A donor at the centre of a square quantum well

An electron between hard walls at z = 0 and 0.5 has H = ½p² − 1/r, with r measured from z = 0.25 on the axis, in effective atomic units. In the continuum, enclose E, the lowest level with L_z = 0 that is even about the midplane, measured from 2π².

Bounds are rounded outwards (lower ones down, upper ones up), with the costs Δ rounded down, and θ and the lowest K up. Percentages come from the printed bounds, and the one after “at most” is rounded up.

With ρ the distance in the plane, 1/r ≤ 1/ρ gives the two-dimensional level n = 1/2, E ≥ −2.

Subband n is sin(nπz/0.5). The next six subbands of even parity, 3, 5, 7, 9, 11 and 13, cost 8, 24, 48, 80, 120 and 168 times 2π² more than the lowest, or at least Δ = 157, 473, 947, 1579, 2368 and 3316. Hydrogen's ground state gives ⟨1/r⟩ ≤ √(2⟨K⟩) for the whole kinetic energy K. The ratio of that bound to K's excess over the threshold falls as K grows. So in the higher subbands it is greatest at their lowest K, about 178, where it's √356/157 ≤ θ = 0.13. So 0.87Δ is left after the attraction. Let V(ρ) be the elements of 1/r from the lowest subband, with V₁ the diagonal one. Keeping that subband alone, the planar well of depth V₁ bounds E from above. Completing a square with each higher subband's remaining cost gives the deeper well W = V₁ + ΣV²/(0.87Δ), which bounds it from below. The table shows three of the V. Its W sums five, unrounded, and charges the rest of the variance to the sixth Δ.
ρ | 1/ρ | V₁ | V to 3 | V to 5 | V to 7 | variance of 1/r | W | 0.88/ρ + 0.28
0.02 | 50.0 | 19.3 | −10 | 6.1 | −4.1 | 170 | 20.2 | 44.3
0.03 | 33.3 | 16.2 | −7.3 | 3.8 | −2.3 | 76 | 16.7 | 29.6
0.05 | 20.0 | 12.5 | −4.3 | 1.7 | −0.79 | 22 | 12.6 | 17.9
0.09 | 11.1 | 8.65 | −1.9 | 0.38 | −0.13 | 3.8 | 8.67 | 10.1
0.1 | 10.0 | 8.02 | −1.6 | 0.26 | −0.087 | 2.7 | 8.04 | 9.08
0.2 | 5.00 | 4.61 | −0.39 | −0.011 | −0.010 | 0.15 | 4.61 | 4.68
0.4 | 2.50 | 2.44 | −0.065 | −0.0087 | −0.0030 | 0.0043 | 2.44 | 2.48
0.6 | 1.67 | 1.65 | −0.021 | −0.0033 | −0.0011 | 4.4e-4 | 1.65 | 1.75
1 | 1.00 | 0.996 | −0.0046 | −8.2e-4 | −2.8e-4 | 2.2e-5 | 0.996 | 1.16
2 | 0.500 | 0.499 | −5.9e-4 | −1.1e-4 | −3.8e-5 | 3.6e-7 | 0.499 | 0.720
The last column is proved to exceed W, so E ≥ −0.28 − 0.88²/(2·0.5²) ≥ −1.83. The mean squared separation along z is 0.25·(1/12 − 0.5/π²) ≈ 0.008168, so far out V₁ ≈ 1/ρ − 0.00408/ρ³.

Fine staircases put V₁'s level between −1.4298 and −1.4248, so E ≤ −1.4248. All the V² add up to the variance of 1/r in the lowest subband, so W's sum can stop after a few terms, with the remainder charged to the next Δ:
terms | next Δ | lower | gap/binding | seconds
0 | 157 | −1.4416 | 1.2% | 0.7
1 | 473 | −1.4379 | 0.92% | 0.6
2 | 947 | −1.4373 | 0.88% | 0.6
3 | 1579 | −1.4371 | 0.86% | 0.7
5 | 3316 | −1.4370 | 0.86% | 0.7
So one subband misses at most 0.86% of the binding energy, which is taken at the upper bound. The staircases' own error is 41% of the last gap.

The one-subband state has ⟨ρ⟩ ≈ 0.645 and ⟨V₁⟩ ≈ 2.52, and ⟨V²⟩/Δ is 0.83/157 ≈ 0.0053 for 3, 0.24/473 ≈ 5.1e-4 for 5, 0.12/947 ≈ 1.3e-4 for 7, 0.072/1579 ≈ 4.6e-5 for 9 and 0.048/2368 ≈ 2.0e-5 for 11 (uncertified).

Moving the donor (at the centre only odd n couple):
its z | θ | lower | upper | gap/binding
0.25 | 0.13 | −1.4370 | −1.4248 | 0.86%
0.1875 | 0.22 | −1.3815 | −1.3624 | 1.4%
0.125 | 0.22 | −1.2360 | −1.2164 | 1.6%
0.0625 | 0.22 | −1.0712 | −1.0611 | 0.95%
0 | 0.22 | −0.94109 | −0.93645 | 0.50%
−0.125 | 0.22 | −0.77106 | −0.76894 | 0.28%